Slowest relaxation of a stirred mixture of 3 species

N particles react by
2A ⇌ A + B, k = 4 forward, 2 back
2A ⇌ B + C, k = 4 forward, 1 back
A + B ⇌ B + C, k = 2 forward, 1 back
A + C ⇌ 2B, k = 4 forward, 2 back
2B ⇌ 2C, k = 1 forward, 1 back
at rates k·nn′/N, or k·n(n − 1)/N for like reactants. Bound the master equation's least nonzero decay rate Δ, over all compositions, as N → ∞.

All bounds are rounded outwards (lower ones down, upper ones up). The percentage width comes from the printed bounds.

Write dp/dt = −Hp/N. Detailed balance holds at A:B:C = 1:2:2, so H is similar to a sum of positive terms hᵢⱼ, one for each pair of particles. Two particles: H = [[16,−2,−1], [−8,4,−1], [−8,−2,2]] on AA,AB,BC; H = [[4,−4,0], [−4,6,−2], [0,−2,2]] on AC,BB,CC. So a pair term has norm at most 17.558.

Upper bounds. The fractions obey a′ = −12a² − 4ac + 2b² + 3bc, b′ = 8a² − 2ab + 8ac − 6b² − bc + 2c², c′ = 4a² + 2ab − 4ac + 4b² − 2bc − 2c². Near an equilibrium, linear observables are eigenfunctions up to an error of order 1/√N, so each nonzero eigenvalue x of the linearized dynamics is at least Δ. Its matrix is minus the Jacobian. For example, by composition A:B:C,
1:2:2 has [[32,−14,−2], [−28,28,−14], [−4,−14,16]]/5, x(5x² − 76x + 252) = 0, so Δ ≤ (38 − 2√46)/5 ≤ 4.8871.

Lower bounds. H² sums products of pair terms that coincide (≥ 0), share one particle (T) or are disjoint (R ≥ 0). If T + tR ≥ κH for n particles and some fixed t, averaging over the n-subsets of N particles gives T + tR(n − 3)/(N − 3) ≥ κH(N − 2)/(n − 2). For large N the left side is at most H², so Δ ≥ κ/(n − 2). For n = 3, κ is the least generalized eigenvalue away from the zero mode. On the class of connected states on which H acts:
AAA,AAB,AAC,ABB,ABC,ACC,BBB,BBC,BCC,CCC: H = [[48,−4,0,0,−1,0,0,0,0,0], [−24,24,0,−4,−1,0,0,−2,0,0], [0,0,24,−4,−2,0,0,0,−2,0], [0,−8,−8,14,0,−2,0,−2,0,0], [−24,−4,−8,0,10,0,−12,0,−2,0], [0,0,0,−2,0,10,0,−4,0,0], [0,0,0,0,−4,0,18,0,−2,0], [0,−8,0,−4,0,−8,0,10,0,−6], [0,0,−8,0,−2,0,−6,0,6,0], [0,0,0,0,0,0,0,−2,0,6]], T = [[1584,−208,8,16,−38,0,12,8,2,0], [−1248,376,40,−68,−12,24,12,−28,2,12], [48,40,296,−112,−26,0,36,8,−24,0], [192,−136,−224,148,24,−16,0,−28,16,12], [−912,−48,−104,48,116,0,−204,8,−4,0], [0,48,0,−16,0,64,0,−36,0,0], [96,16,48,0,−68,0,216,0,−24,0], [192,−112,32,−56,8,−72,0,84,0,−48], [48,8,−96,32,−4,0,−72,0,32,0], [0,16,0,8,0,0,0,−16,0,24]], κ = −7.633
That proves nothing.

Lower bounds on Δ as n grows. Knabe's version uses only the n-particle gap ε and the pair term's norm, and the other columns are κ/(n − 2):
n | largest matrix | gap ε of H ≥ | Knabe (ε − 17.558)/(n − 2) | t = 0 | t = 1 | t = 100 | seconds
3 | 10 | 1.565 | none | fails (≈ −7.6) | fails (≈ −7.6) | fails (≈ −7.6) | 0.01
4 | 15 | 4.276 | none | fails (≈ −4.2) | fails (≈ −2.9) | 3.78 | 0.02
5 | 21 | 8.065 | none | fails (≈ −2.6) | fails (≈ −0.70) | 4.850 | 0.02
7 | 36 | 18.85 | 0.2584 | fails (≈ −0.97) | 1.73 | 4.869 | 0.02
10 | 66 | 41.7 | 3.01 | 0.115 | 4.12 | 4.877 | 0.04
15 | 136 | 66.26 | 3.74 | 0.862 | 4.48 | 4.8812 | 0.08
25 | 351 | 115.2 | 4.24 | 1.41 | 4.65 | 4.8838 | 0.7

So 4.8838 ≤ Δ ≤ 4.8871, a width of 0.068% of the upper bound. A worst state (uncertified) at n = 25, t = 100 has mean composition 20:39:41%, against 20:40:40% for the best equilibrium above.